Certified bond orders and spin correlations of a star with 3 arms in the attractive Hubbard model

The four sites have one orbital each, and the three bonds are 1–2, 1–3 and 1–4. The Hamiltonian is H = −t Σ hᵢⱼ + U Σ nᵢ↑nᵢ↓, where hᵢⱼ = Σσ (c†ᵢσ cⱼσ + h.c.) hops along a bond. Here t = 1 and U = −4, so energies are in units of t.

Consider the lowest state of this finite lattice model with four electrons and total spin S = Sᶻ = 0, or the equal mixture if there are several. We bound its expectation values of five local operators X, such as h₁₂, n₁↑n₁↓ and S₁·S₂. A bond's order is ⟨hᵢⱼ⟩/2.

Bounds are rounded outwards (lower ones down, upper ones up, after a tiny safety margin that can shift even round values). Ratios and percentages come from the printed numbers.

The one-electron levels are ±1.732 and 0 (twice), so four free electrons leave an open shell, with two in the two orbitals at 0. A numerical eigenvector of spin 0 over 36 determinants shows that the lowest singlet has ⟨H⟩ ≤ −9.6271, against −9.0260 for the best determinant found, a correlation energy of 0.6011. So that singlet's ⟨X⟩ lies between the least and greatest values over all moments that obey its ceiling on ⟨H⟩, make ⟨A†B⟩ a positive semidefinite matrix, and have ⟨A†Z⟩ = 0 for Z = Σnᵢ − 4 and the total Sᶻ and S⁺. They are also invariant under spin rotations, particle–hole conjugation and the six permutations of the sites that preserve H. A and B run over 1, cᵢσ, nᵢ, nᵢ↑nᵢ↓, cᵢ↑cᵢ↓ and the spins Sᵢ and the families below, together with adjoints, spin-rotated images and i ↔ j.

level | added | moments | ⟨H⟩ ≥ | room under the ceiling | room/correlation energy | seconds for all X
1 | nᵢ↓cᵢ↑ on the 4 sites | 13 | −10.0001 | 0.3730 | 62% | 0.3
2 | c†ⱼ↓cᵢ↑cᵢ↓ on the 3 bonds | 16 | −9.7051 | 0.0780 | 13% | 0.3
3 | nᵢcⱼ↑ on the 3 bonds; c†ᵢσ cⱼσ′ and cᵢσ cⱼσ′ on the 3 bonds; c†ₖ↓cᵢ↑cᵢ↓ on the 3 pairs i, k two bonds apart | 25 | −9.6279 | 0.0008 | 0.13% | 0.5
4 | stationarity conditions, ⟨[H, A†B]⟩ = 0, true of any eigenstate, for A and B of the form cᵢ↑ or nᵢ↓cᵢ↑ | 25 | −9.6278 | 0.0007 | 0.12% | 0.5

Each end of each interval on ⟨X⟩ has its own verified certificate.

X | level 1 | level 2 | level 3 | level 4 | symmetry-averaged trial state
h₁₂ | [0.66, 1.16] | [0.76, 1.05] | [0.8911, 0.9184] | [0.9022, 0.9050] | 0.9045
n₁↑n₁↓ | [0.255, 0.455] | [0.336, 0.429] | [0.3753, 0.3842] | [0.3787, 0.3797] | 0.3795
n₂↑n₂↓ | [0.418, 0.485] | [0.425, 0.469] | [0.4473, 0.4517] | [0.4495, 0.4505] | 0.4497
S₁·S₂ | [−0.123, −0.022] | [−0.082, −0.035] | [−0.0624, −0.0579] | [−0.0607, −0.0601] | −0.0603
S₂·S₃ | [−0.024, 0.024] | [−0.022, −0.002] | [−0.0089, −0.0068] | [−0.0078, −0.0068] | −0.0076

A worse trial state raises the ceiling. At level 3 the interval for h₁₂ then grows like this:

ceiling raised by | room | interval | width/√room
0 | 0.0008 | [0.8911, 0.9184] | 0.97
0.0007 | 0.0015 | [0.8855, 0.9237] | 0.99
0.002 | 0.0028 | [0.8779, 0.9307] | 1.0
0.01 | 0.0108 | [0.8503, 0.9549] | 1.0

From the first row to the third, the width goes as the room to the power 0.53, near the ½ expected if the least energy at fixed ⟨X⟩ is quadratic in ⟨X⟩.